Anticommutators of three-fermion operators for the Hubbard model on an open chain of eight sites

The number of electrons is free. H is the hopping below for each spin, plus U(n↑ − ½)(n↓ − ½) on each site. Enclose the lowest eigenvalue E₀ for
  (a) the hopping (−4c₁†c₂ − 2c₂†c₃ − 2c₃†c₄ − 4c₄†c₅ − 2c₅†c₆ − 2c₆†c₇ − 4c₇†c₈ + h.c.), with U = 8
  (b) the hopping (−2c₁†c₂ − 2c₂†c₃ − 3c₃†c₄ − 4c₄†c₅ − 3c₅†c₆ − 2c₆†c₇ − 2c₇†c₈ + h.c.), with U = 24, 24, 32, 32, 32, 32, 24, 24 site by site
  (c) the hopping (−c₁†c₂ − c₂†c₃ − 4c₃†c₄ − c₄†c₅ − 4c₅†c₆ − c₆†c₇ − c₇†c₈ + h.c.), with U = 16
  (d) the hopping (−4c₁†c₂ − 4c₂†c₃ − 3c₃†c₄ − 4c₄†c₅ − 3c₅†c₆ − 4c₆†c₇ − 4c₇†c₈ + h.c.), with U = 8, 8, 8, 24, 24, 8, 8, 8 site by site

Bounds are rounded outwards (lower ones down, upper ones up). Percentages come from the rounded numbers as printed.

(a) For the annihilator χ of one site and spin, let ζ = 2n − 1 for the opposite spin there. Let η be (U/8)ζχ plus each neighbour's annihilator times a share of that bond's hopping. Then η†η + ηη† is the number r², the sum of the squared coefficients. With A = rχ + η and B = rχ − η, A†A + BB† = 2r(r + K), where K is the site's shares of the bonds plus half its interaction. So K ≥ −r. Take
  at c₁, η = ζc₁ − (3/2)c₂, r² = 1 + 9/4 = 13/4
  at c₂, η = ζc₂ − (5/2)c₁ − (3/2)c₃, r² = 1 + 25/4 + 9/4 = 19/2
  at c₃, η = ζc₃ − (1/2)c₂ − (1/2)c₄, r² = 1 + 1/4 + 1/4 = 3/2
  at c₄, η = ζc₄ − (3/2)c₃ − 2c₅, r² = 1 + 9/4 + 4 = 29/4
  at c₅, η = ζc₅ − 2c₄ − (3/2)c₆, r² = 1 + 4 + 9/4 = 29/4
  at c₆, η = ζc₆ − (1/2)c₅ − (1/2)c₇, r² = 1 + 1/4 + 1/4 = 3/2
  at c₇, η = ζc₇ − (3/2)c₆ − (5/2)c₈, r² = 1 + 9/4 + 25/4 = 19/2
  at c₈, η = ζc₈ − (3/2)c₇, r² = 1 + 9/4 = 13/4
Each bond's two shares add up to its hopping, so H is the sum of the K over sites and spins, and E₀ ≥ −2(√13/2 + √38/2 + √6/2 + √29/2 + √29/2 + √6/2 + √38/2 + √13/2) = −2√6 − 2√13 − 2√29 − 2√38 ≥ −35.2093.

For an upper bound, use a product of dimers, between which hopping has mean 0. A dimer with hopping t and repulsions U and U′ has the ground-state energy −√(4t² + (U + U′)²/16), and a lone electron has −U/4. Take the dimers 1–2, 4–5 and 7–8, and one electron on each remaining site. Then E₀ ≤ −√(64 + 16) − √(64 + 16) − √(64 + 16) − 2 − 2 = −4 − 12√5 ≤ −30.8328.

Hence −35.2093 ≤ E₀ ≤ −30.8328, a gap of 30% of the trial energy's depth below the level of separate atoms (at −16).

(b) Take
  at c₁, η = 3ζc₁ − c₂, r² = 9 + 1 = 10
  at c₂, η = 3ζc₂ − c₁ − c₃, r² = 9 + 1 + 1 = 11
  at c₃, η = 4ζc₃ − c₂ − (3/2)c₄, r² = 16 + 1 + 9/4 = 77/4
  at c₄, η = 4ζc₄ − (3/2)c₃ − 2c₅, r² = 16 + 9/4 + 4 = 89/4
  at c₅, η = 4ζc₅ − 2c₄ − (3/2)c₆, r² = 16 + 4 + 9/4 = 89/4
  at c₆, η = 4ζc₆ − (3/2)c₅ − c₇, r² = 16 + 9/4 + 1 = 77/4
  at c₇, η = 3ζc₇ − c₆ − c₈, r² = 9 + 1 + 1 = 11
  at c₈, η = 3ζc₈ − c₇, r² = 9 + 1 = 10
So E₀ ≥ −2(√10 + √11 + √77/2 + √89/2 + √89/2 + √77/2 + √11 + √10) = −4√10 − 4√11 − 2√77 − 2√89 ≥ −62.3336.

Take the dimers 1–2, 3–4, 5–6 and 7–8. Then E₀ ≤ −√(16 + 144) − √(36 + 256) − √(36 + 256) − √(16 + 144) = −8√10 − 4√73 ≤ −59.4742.

Hence −62.3336 ≤ E₀ ≤ −59.4742, a gap of 82% of the trial energy's depth below the level of separate atoms (at −56).

(c) Take
  at c₁, η = 2ζc₁ − (1/2)c₂, r² = 4 + 1/4 = 17/4
  at c₂, η = 2ζc₂ − (1/2)c₁ − (1/2)c₃, r² = 4 + 1/4 + 1/4 = 9/2
  at c₃, η = 2ζc₃ − (1/2)c₂ − 2c₄, r² = 4 + 1/4 + 4 = 33/4
  at c₄, η = 2ζc₄ − 2c₃ − (1/2)c₅, r² = 4 + 4 + 1/4 = 33/4
  at c₅, η = 2ζc₅ − (1/2)c₄ − 2c₆, r² = 4 + 1/4 + 4 = 33/4
  at c₆, η = 2ζc₆ − 2c₅ − (1/2)c₇, r² = 4 + 4 + 1/4 = 33/4
  at c₇, η = 2ζc₇ − (1/2)c₆ − (1/2)c₈, r² = 4 + 1/4 + 1/4 = 9/2
  at c₈, η = 2ζc₈ − (1/2)c₇, r² = 4 + 1/4 = 17/4
So E₀ ≥ −2(√17/2 + 3√2/2 + √33/2 + √33/2 + √33/2 + √33/2 + 3√2/2 + √17/2) = −6√2 − 2√17 − 4√33 ≥ −39.7098.

Take the dimers 1–2, 3–4, 5–6 and 7–8. Then E₀ ≤ −√(4 + 64) − √(64 + 64) − √(64 + 64) − √(4 + 64) = −16√2 − 4√17 ≤ −39.1198.

Hence −39.7098 ≤ E₀ ≤ −39.1198, a gap of 8.3% of the trial energy's depth below the level of separate atoms (at −32).

(d) Take
  at c₁, η = ζc₁ − c₂, r² = 1 + 1 = 2
  at c₂, η = ζc₂ − 3c₁ − 3c₃, r² = 1 + 9 + 9 = 19
  at c₃, η = ζc₃ − c₂ − c₄, r² = 1 + 1 + 1 = 3
  at c₄, η = 3ζc₄ − 2c₃ − 2c₅, r² = 9 + 4 + 4 = 17
  at c₅, η = 3ζc₅ − 2c₄ − 2c₆, r² = 9 + 4 + 4 = 17
  at c₆, η = ζc₆ − c₅ − c₇, r² = 1 + 1 + 1 = 3
  at c₇, η = ζc₇ − 3c₆ − 3c₈, r² = 1 + 9 + 9 = 19
  at c₈, η = ζc₈ − c₇, r² = 1 + 1 = 2
So E₀ ≥ −2(√2 + √19 + √3 + √17 + √17 + √3 + √19 + √2) = −4√2 − 4√3 − 4√17 − 4√19 ≥ −46.5131.

Take the dimers 1–2, 3–4, 5–6 and 7–8. Then E₀ ≤ −√(64 + 16) − √(36 + 64) − √(36 + 64) − √(64 + 16) = −20 − 8√5 ≤ −37.8885.

Hence −46.5131 ≤ E₀ ≤ −37.8885, a gap of 62% of the trial energy's depth below the level of separate atoms (at −24).